Cutting an 11-site piece of the triangular lattice into fragments: lower bounds in the Hubbard model

The sites, with one orbital each, lie on a triangular grid:

   1   2   3   4   5   6
 7   8       9      10
          11

The 14 nearest-neighbour bonds are 1–2–3–4–5–6, 7–8, 1–7, 1–8, 2–8, 3–9, 4–9, 5–10, 6–10 and 9–11. The Hamiltonian is H = −t Σ hᵢⱼ + U Σ nᵢ↑nᵢ↓, where hᵢⱼ = Σσ (c†ᵢσ cⱼσ + h.c.) hops along a bond. Here t = 1 and U = 8, so energies are in units of t.

We bound E₀, the lowest energy of this finite lattice model with 13 electrons, using interacting pieces of at most six sites.

Bounds are rounded outwards (lower ones down, upper ones up, after a tiny safety margin that can shift even round values). Gaps and percentages come from the printed numbers.

From above, the best determinant found, with Sᶻ = 3/2, gives 10.154 and a Lanczos vector of spin 1/2 over 152,460 determinants gives E₀ ≤ 9.015, with a hopping energy of −8.82. For a lower bound, put xᵢ = nᵢ − 1 and qᵢ = xᵢ²/2. Since Σxᵢ = 2, the on-site terms equal 8Σqᵢ + 8, and any multiple μ(Σxᵢ − 2) can be subtracted. If H is cut into pieces, E₀ is at least the sum of their lowest eigenvalues, each taken over all electron numbers N and spins S (Anderson's bound).

Start with the bonds. Each term is shared equally among those of the 14 pieces that contain it. Here μ = 3.6, which leaves a constant of 15.2. Like pieces share a row.

piece | how many | N, S | energy ≥
−h₁₂ + (8/3)(q₁ + q₂) − 1.2(x₁ + x₂) | 8 | 2, 0 | −1.071
−h₁₇ + (8/3)q₁ + 4q₇ − 1.2x₁ − 1.8x₇ | 4 | 2, 0 | −0.953
−h₆,₁₀ + 4(q₆ + q₁₀) − 1.8(x₆ + x₁₀) | 1 | 2, 0 | −0.829
−h₉,₁₁ + (8/3)q₉ + 8q₁₁ − 1.2x₉ − 3.6x₁₁ | 1 | 2, 0 | −0.775

So E₀ ≥ 15.2 − 8×1.071 − 4×0.953 − 0.829 − 0.775 = 1.216. The pieces' ground states disagree: ⟨q₉⟩ is 0.074 in {9, 11} but 0.111 in {4, 9} (the symmetry-averaged trial state has 0.096). Moving a little of a term to the piece where it contributes the higher energy raises the sum.

The next table tunes the shares, then adds a free-electron piece that spans the whole graph (its minimum is −Σ|one-electron levels|), and then lets overlapping pieces trade terms Sᵢ·Sⱼ, xᵢxⱼ and longer hops that cancel in the sum. Each entry has its own tuned μ. A piece that lies inside a larger one is dropped.

pieces | how many | sites in each | equal | tuned | free piece | trades | gap/hopping energy | seconds
bonds | 14 | 2 | 1.526 | 1.808 | 5.188 | 5.188 | 43% | 0.6
stars (a site and its neighbours) | 6 | 4 | 7.595 | 8.139 | 8.139 | 8.182 | 9.4% | 1.2
connected triples | 16 | 3 | 5.884 | 7.430 | 7.430 | 7.507 | 17% | 2.2
connected sets of four | 19 | 4 | 5.726 | 8.147 | 8.147 | 8.309 | 8.0% | 4.9
bonds with all their neighbours | 6 | 5–6 | 7.775 | 8.632 | 8.632 | 8.721 | 3.3% | 12

For the bonds with all their neighbours, the three steps remove 69%, 0% and 7% of the equal shares' gap.

Here is a whole certificate on the bonds with all their neighbours, with the shares from the column “tuned” rounded. Here μ = 2.75, which leaves a constant of 13.5. A piece's slack is its mean in the trial state less its bound.

piece | copies | N, S | energy ≥ | slack
−0.17(h₁₂ + h₂₈) − 0.05h₁₈ − 0.43h₂₃ − 0.27h₃₄ − 0.2h₃₉ − 0.13h₄₉ + 0.47(q₁ + q₈) + 2.35q₂ + 3.4q₃ + 0.73q₄ + 0.46q₉ − 0.22(x₁ + x₈) − 0.93x₂ − 1.19x₃ − 0.28x₄ − 0.14x₉ | 1 | 7, 1/2 | −0.622 | 0.115
−0.83(h₁₂ + h₂₈) − (h₁₇ + h₇₈) − 0.95h₁₈ − 0.49h₂₃ + 7.53(q₁ + q₈) + 5.46q₂ + 1.09q₃ + 8q₇ − 2.53(x₁ + x₈) − 1.78x₂ − 0.37x₃ − 2.75x₇ | 1 | 6, 0 | −1.623 | 0.094
0.01(q₃ + q₄) | 1 | 2, 0 or 2, 1 | −0.001 | 0.004
−0.08h₂₃ − 0.11h₃₄ − 0.31h₃₉ − 0.26h₄₉ − 0.53h₉,₁₁ + 0.19q₂ + 1.44q₃ + 0.75q₄ + 3.68q₉ + 4.14q₁₁ − 0.04x₂ − 0.41x₃ − 0.18x₄ − 1.2x₉ − 1.4x₁₁ | 1 | 6, 0 | −0.445 | 0.052
−0.56h₃₄ − 0.29h₃₉ − 0.98h₄₅ − 0.4h₄₉ − (h₅₆ + h₅,₁₀ + h₆,₁₀) + 1.47q₃ + 5.83q₄ + 7.95q₅ + 8(q₆ + q₁₀) + 0.65q₉ − 0.63x₃ − 2.1x₄ − 2.75(x₅ + x₆ + x₁₀) − 0.3x₉ | 1 | 7, 3/2 | −1.854 | 0.100
−0.06h₃₄ − 0.2h₃₉ − 0.02h₄₅ − 0.21h₄₉ − 0.47h₉,₁₁ + 0.59q₃ + 0.68q₄ + 0.05q₅ + 3.21q₉ + 3.86q₁₁ − 0.15x₃ − 0.19x₄ − 1.11x₉ − 1.35x₁₁ | 1 | 5, 1/2 | −0.338 | 0.033

So E₀ ≥ 13.5 − 0.622 − 1.623 − 0.001 − 0.445 − 1.854 − 0.338 = 8.617. The slacks add up to 0.398, which is this certificate's gap, and 29% of that lies in the piece on {1, 2, 3, 4, 8, 9}. The best entry in the table of all the cuts gives 8.721 ≤ E₀ ≤ 9.015.